Ising network of five spins with a uniform cavity mode

With Pauli matrices X, Y, Z, and no cut-off on the quanta, whose energy is the unit,
H = h + a†a + gV(a + a†), g = 0.3,
h = 0.5(X₁ + X₂ + X₃ + X₄ + X₅) + Z₁Z₂ + Z₁Z₅ + Z₂Z₃ + Z₂Z₄ + Z₂Z₅ + Z₃Z₄ + Z₃Z₅ + Z₄Z₅,
V = Z₁ + Z₂ + Z₃ + Z₄ + Z₅.
Enclose the lowest energy E.

Bounds are rounded outwards (lower ones down, upper ones up). Gaps come from the printed numbers.

h has the lowest level −4.495. With |A|² = A†A, dropping |a + gV|² leaves h − 0.09V² ≥ −4.621, where
V² = 5 + 2(Z₁Z₂ + Z₁Z₃ + Z₁Z₄ + Z₁Z₅ + Z₂Z₃ + Z₂Z₄ + Z₂Z₅ + Z₃Z₄ + Z₃Z₅ + Z₄Z₅).
The bound ignores the commutators
C = [h, V] = −i(Y₁ + Y₂ + Y₃ + Y₄ + Y₅),
D = [V, C] = −2(X₁ + X₂ + X₃ + X₄ + X₅),
C†C = 5 + 2(Y₁Y₂ + Y₁Y₃ + Y₁Y₄ + Y₁Y₅ + Y₂Y₃ + Y₂Y₄ + Y₂Y₅ + Y₃Y₄ + Y₃Y₅ + Y₄Y₅).

Eigenstates have ⟨[H, Va]⟩ = ⟨(C − V)a − gV²⟩ = 0. Adding cg times this and its adjoint turns the square into |a + g(1 − c)V − gcC|², and leaves h − g²[(1 + c²)V² − c(1 − c)D + c²C†C]. Its lowest level, a lower bound on E for any c, is at least −4.603 at c = 0.05, −4.591 at 0.1, −4.585 at 0.15, −4.585 at 0.2 and −4.591 at 0.25 (near the best of eleven values tried, 8 ms in all). For c = 0.15 the operator is
h − 0.092025V² + 0.011475D − 0.002025C†C = −0.47025 + 0.47705(X₁ + X₂ + X₃ + X₄ + X₅) − 0.00405(Y₁Y₂ + Y₁Y₃ + Y₁Y₄ + Y₁Y₅ + Y₂Y₃ + Y₂Y₄ + Y₂Y₅ + Y₃Y₄ + Y₃Y₅ + Y₄Y₅) + 0.81595(Z₁Z₂ + Z₁Z₅ + Z₂Z₃ + Z₂Z₄ + Z₂Z₅ + Z₃Z₄ + Z₃Z₅ + Z₄Z₅) − 0.18405(Z₁Z₃ + Z₁Z₄).

The adiabatic bound works with the coordinate q = (a + a†)/2 instead. The zero-point energy of an oscillator of frequency κ gives a†a ≥ (1 − κ²)q² − (1 − κ)/2, and what is left can be minimized at each q. The lowest level of h + 0.6qV is concave in q, so it lies above its chords, and its slope is at most 3 in size. At q = 0, ±0.25, …, ±1.75 it is at least −4.495, −4.591, −4.723, −4.863, −5.011, −5.166, −5.328, −5.499. With κ = 0.65 the worst piece is −4.459 − 0.528q + 0.5775q² − 0.175, at q ≈ 0.457, so E ≥ −4.755. A finer and wider grid gives −4.746 at κ = 0.7, and a coherent state at q = 0.25 gives E ≤ −4.528.

Ritz gives −4.5618 with 1 quantum, −4.56738 with 2 and −4.5677717 with 4. From below, E ≥ x if every 32×32 pivot Fₙ = h + n − x − (n + 1)g²VFₙ₊₁⁻¹V is positive, where a completed square shows Fₙ ≥ n/2 for large n. With that and Ritz at 20 quanta, E is in [−4.5677731, −4.5677730] (40 ms). Relative to the shift from h's level (≈ 0.0728) the gaps are 73% (square), 24% (commutator) and 245% (adiabatic).

uncertified means | h | V² | D | C†C
lowest level at c = 0 | −4.49 | 1.47 | 4.75 | 7.10
at c = 0.15 | −4.49 | 1.42 | 4.51 | 7.01
Ritz state, with ⟨a†a⟩ ≈ 0.062 | −4.48 | 1.39 | 4.29 | 7.06

As g varies, with the lower bounds on the left:
g | square | commutator (c) | adiabatic (κ) | E | coherent state
0.075 | −4.503 | −4.501 (0.15) | −4.533 (0.94) | [−4.500, −4.499] | −4.494
0.15 | −4.526 | −4.517 (0.15) | −4.596 (0.88) | [−4.513, −4.512] | −4.494
0.225 | −4.565 | −4.545 (0.15) | −4.667 (0.8) | [−4.536, −4.535] | −4.503
0.3 | −4.621 | −4.585 (0.15) | −4.746 (0.7) | [−4.568, −4.567] | −4.528
0.45 | −4.802 | −4.710 (0.2) | −4.926 (0.55) | [−4.671, −4.670] | −4.617
0.6 | −5.165 | −4.950 (0.2) | −5.158 (0.4) | [−4.857, −4.856] | −4.774